Slicing a valley into transverse oscillators

(a) A particle in two dimensions has H = −∇² + V with V = x⁴ − 2x² + (y − x²/2)² (ħ²/2m = 1). E₀ is its lowest energy. Bound E₀ from below by solving for y at fixed x, and from above by a trial state.
(b) As in (a), with V = x⁴ − 2x² + 16(y − x²/2)².

Bounds are rounded outwards (lower ones down, upper ones up). Gaps and percentages come from the rounded numbers as printed.

(a) At fixed x the y oscillator has energy at least 1. So E₀ is at least the lowest level of a particle on the line, for which now V = x⁴ − 2x² + 1. Its ground state is even, so work on x > 0. For real W(x), integrating ‖ψ′ + Wψ‖² by parts gives H = A†A + U, with A = d/dx + W and U = V + W′ − W² (W(0) = 0 leaves no boundary term). As A†A ≥ 0, E₀ ≥ inf U, and a number lies under U if the difference can be written with no negative term.

With W = ax², U = (1 − a²)x⁴ − 2x² + 2ax + 1, and inf U is largest near a = 0.677. For W = 2x²/3,
  W′ = 4x/3 and W² = 4x⁴/9
  U = 5x⁴/9 − 2x² + 4x/3 + 1
  U − 21/25 = 5x⁴/9 − 2x² + 4x/3 + 4/25 = x(x − 9/8)²(5x/9 + 5/4) + (7/64)(x − 6/5)² + 53x/3840 + 1/400 ≥ 0
so E₀ ≥ 21/25 = 0.84.

Upper bound, in the plane. Under ψ², let x and y − κx²/2 be independent Gaussians with variances α and β, and means 0. The Gaussian has ⟨H⟩ = 1/(4α) + 1/(4β) + ακ²/(4β) + 3α² − 2α + β + 3α²(1 − κ)²/4, and α = 1/2, β = 1/2 and κ = 1/2 give E₀ ≤ 1/2 + 1/2 + 1/16 − 1/4 + 1/2 + 3/64 = 87/64 < 1.36.

So 0.84 ≤ E₀ ≤ 1.36, a gap of 23% of the zero-point energy (2.22). Numerically (uncertified) E₀ ≈ 1.219. On the same scale the lower bound misses it by 17%, and the upper by 6.4%. The problem on the line has its level near 1.138, so slicing causes 21% of the best lower bound's miss.

(b) At fixed x the y oscillator has energy at least 4. So E₀ is at least the lowest level of a particle on the line, for which now V = x⁴ − 2x² + 4.

With W = ax², U = (1 − a²)x⁴ − 2x² + 2ax + 4, and inf U is largest near a = 0.677. For W = x²/2,
  W′ = x and W² = x⁴/4
  U = 3x⁴/4 − 2x² + x + 4
  U − 15/4 = 3x⁴/4 − 2x² + x + 1/4 = (x − 1)²(3x²/4 + 3x/2 + 1/4) ≥ 0
so E₀ ≥ 15/4 = 3.75.

Upper bound, in the plane. The Gaussian has ⟨H⟩ = 1/(4α) + 1/(4β) + ακ²/(4β) + 3α² − 2α + 16β + 12α²(1 − κ)², and α = 2/5, β = 3/20 and κ = 4/5 give E₀ ≤ 5/8 + 5/3 + 32/75 − 8/25 + 12/5 + 48/625 = 73127/15000 < 4.88.

So 3.75 ≤ E₀ ≤ 4.88, a gap of 20% of the zero-point energy (5.70). Numerically (uncertified) E₀ ≈ 4.696. On the same scale the lower bound misses it by 17%, and the upper by 3.2%. The problem on the line has its level near 4.138, so slicing causes 59% of the best lower bound's miss.